Relaxation rate of a kinetically constrained three-state chain

In equilibrium the sites of an infinite chain independently hold 0, 1 or 2, with probabilities 1/2, 1/4 and 1/4. Site i is redrawn at rate 1 in the surroundings 0·0, 0·1, 0·2, 1·0, 1·1, 2·0, 2·1 (the dot is site i), and is frozen otherwise. Bound the generator's gap Δ.

All bounds are rounded outwards (lower ones down, upper ones up). The percentage width comes from the printed bounds.

Minus the generator is H = Σhᵢ, where hᵢ = g(1 − average over site i), and the rate g depends on the context, which is written with a dot for that site. A site with 1 on its right is always mobile, so that string can spread to free any site, and only constants are invariant.

On 2 free sites (in parentheses) between fixed ones, the slowest blocks of H are
0(00,01,02,10,11,12,20,21,22)2: [[4,−1,−1,−1,0,0,−1,0,0], [−2,5,−1,0,−1,0,0,−1,0], [−2,−1,5,0,0,−1,0,0,−1], [−2,0,0,3,0,0,−1,0,0], [0,−2,0,0,3,0,0,−1,0], [0,0,−2,0,0,3,0,0,−1], [−2,0,0,−1,0,0,3,0,0], [0,−2,0,0,−1,0,0,3,0], [0,0,−2,0,0,−1,0,0,3]]/4, characteristic polynomial x(x − 1)⁴(2x² − 4x + 1)², eigenvalues 0, (2 − √2)/2 (×2), 1 (×4), (2 + √2)/2 (×2)
1(00,01,02,10,11,20,21)2 (and 1 more with this spectrum): [[4,−1,−1,−1,0,−1,0], [−2,5,−1,0,−1,0,−1], [−2,−1,3,0,0,0,0], [−2,0,0,3,0,−1,0], [0,−2,0,0,3,0,−1], [−2,0,0,−1,0,3,0], [0,−2,0,0,−1,0,3]]/4, characteristic polynomial x(x − 1)²(8x² − 16x + 7)(2x² − 4x + 1), eigenvalues 0, (2 − √2)/2, (4 − √2)/4, 1 (×2), (4 + √2)/4, …

Upper bounds. A test function Σₓe^(ikx)uₓ gives Δ ≤ f/S, its Dirichlet form over its variance, per site. Below, [w] is 1 where the string w occurs and 0 elsewhere. For u = [222] at k = 0, f sums probability × rate × |change|² over one direction of each move that contributes: 0(2→0)22 1/128 × 1/2 × 1; 0(2→1)22 1/128 × 1/4 × 1; 22(2→0)0 1/128 × 1/2 × 1; 22(2→0)1 1/256 × 1/2 × 1; 22(2→1)0 1/128 × 1/4 × 1; 22(2→1)1 1/256 × 1/4 × 1. S is the Fourier sum of the covariances at all distances. The best few distinct bounds from each length of string, with k the best multiple of π/2 or π/3 for each u:
u | mean | covariance at distance 0, 1, … | k | S | f | Δ ≤
[0] | 1/2 | 1/4 | 0 | 1/4 | 7/32 | 7/8
[12] | 1/16 | 15/256, −1/256 | π | 17/256 | 15/256 | 15/17
[22] | 1/16 | 15/256, 3/256 | 0 | 21/256 | 15/256 | 5/7
[122] | 1/64 | 63/4096, −1/4096, −1/4096 | π/2 | 65/4096 | 15/1024 | 12/13
[222] | 1/64 | 63/4096, 15/4096, 3/4096 | 0 | 99/4096 | 15/1024 | 20/33
Optimizing u on 1, 2, 3, 4, 5 sites (2, 6, 18, 54, 162 parameters, 0.1 s) gives Δ ≤ 7/8, 0.653, 0.465, 0.392, 0.349 at k = 0.

Lower bounds. Let εₘ be the least nonzero level of m consecutive terms with the worst fixed boundary. Terms more than 1 apart commute, so their products are ≥ 0, and ‖h‖ ≤ 1. Squaring the block and adding its translates, as Knabe did, then gives Δ ≥ (mεₘ − 1)/(m − 1), which no length below makes positive. More flexibly, a semidefinite program makes Σᵢⱼhᵢhⱼ/(m − |i − j|) − γΣhᵢ/m + Y⊗1 − 1⊗Y ≥ 0 on the block, where Y acts on the excited states of m − 1 terms, within each class of strings that they connect. Over all translates Y cancels and only distant products are missing, so H² ≥ γH and Δ ≥ γ.
m | largest matrix | εₘ ≥ | that boundary | unknowns in Y | γ | seconds
2 | 9 | 0.2928 | 0…2 | 21 | fails (≈ −0.13) | 0.02
3 | 27 | 0.1568 | 0…2 | 294 | 0.0597 | 0.1
4 | 81 | 0.1197 | 0…2 | 3057 | 0.0652 | 6
5 | 243 | 0.1016 | 0…2 | – | not run | 0.2

What mattered at m = 3. Each version of that inequality is limited by a worst block state (uncertified), whose products at distance 0, 1, … add up to about the best γ, in units of its energy. With Y = 0 it has 24, 53, 23% of its energy on successive terms, whereas Y forces equal shares.
version | % of its energy in the leading contexts | products by distance | γ
Y = 0 | 0·2: 82, 0·1: 11, 0·0: 6, the rest: 1 | 1.000, −1.283, 0.078 | none
no products beyond distance 1 | 0·2: 81, 0·0: 10, 1·0: 3, 2·0: 3, the rest: 3 | 1.000, −1.089 | none
full | 0·2: 86, 0·0: 5, 0·1: 2, 1·0: 2, the rest: 5 | 1.0000, −1.0279, 0.0876 | 0.0597

So 0.0652 ≤ Δ ≤ 0.349, a width of 81% of the upper bound.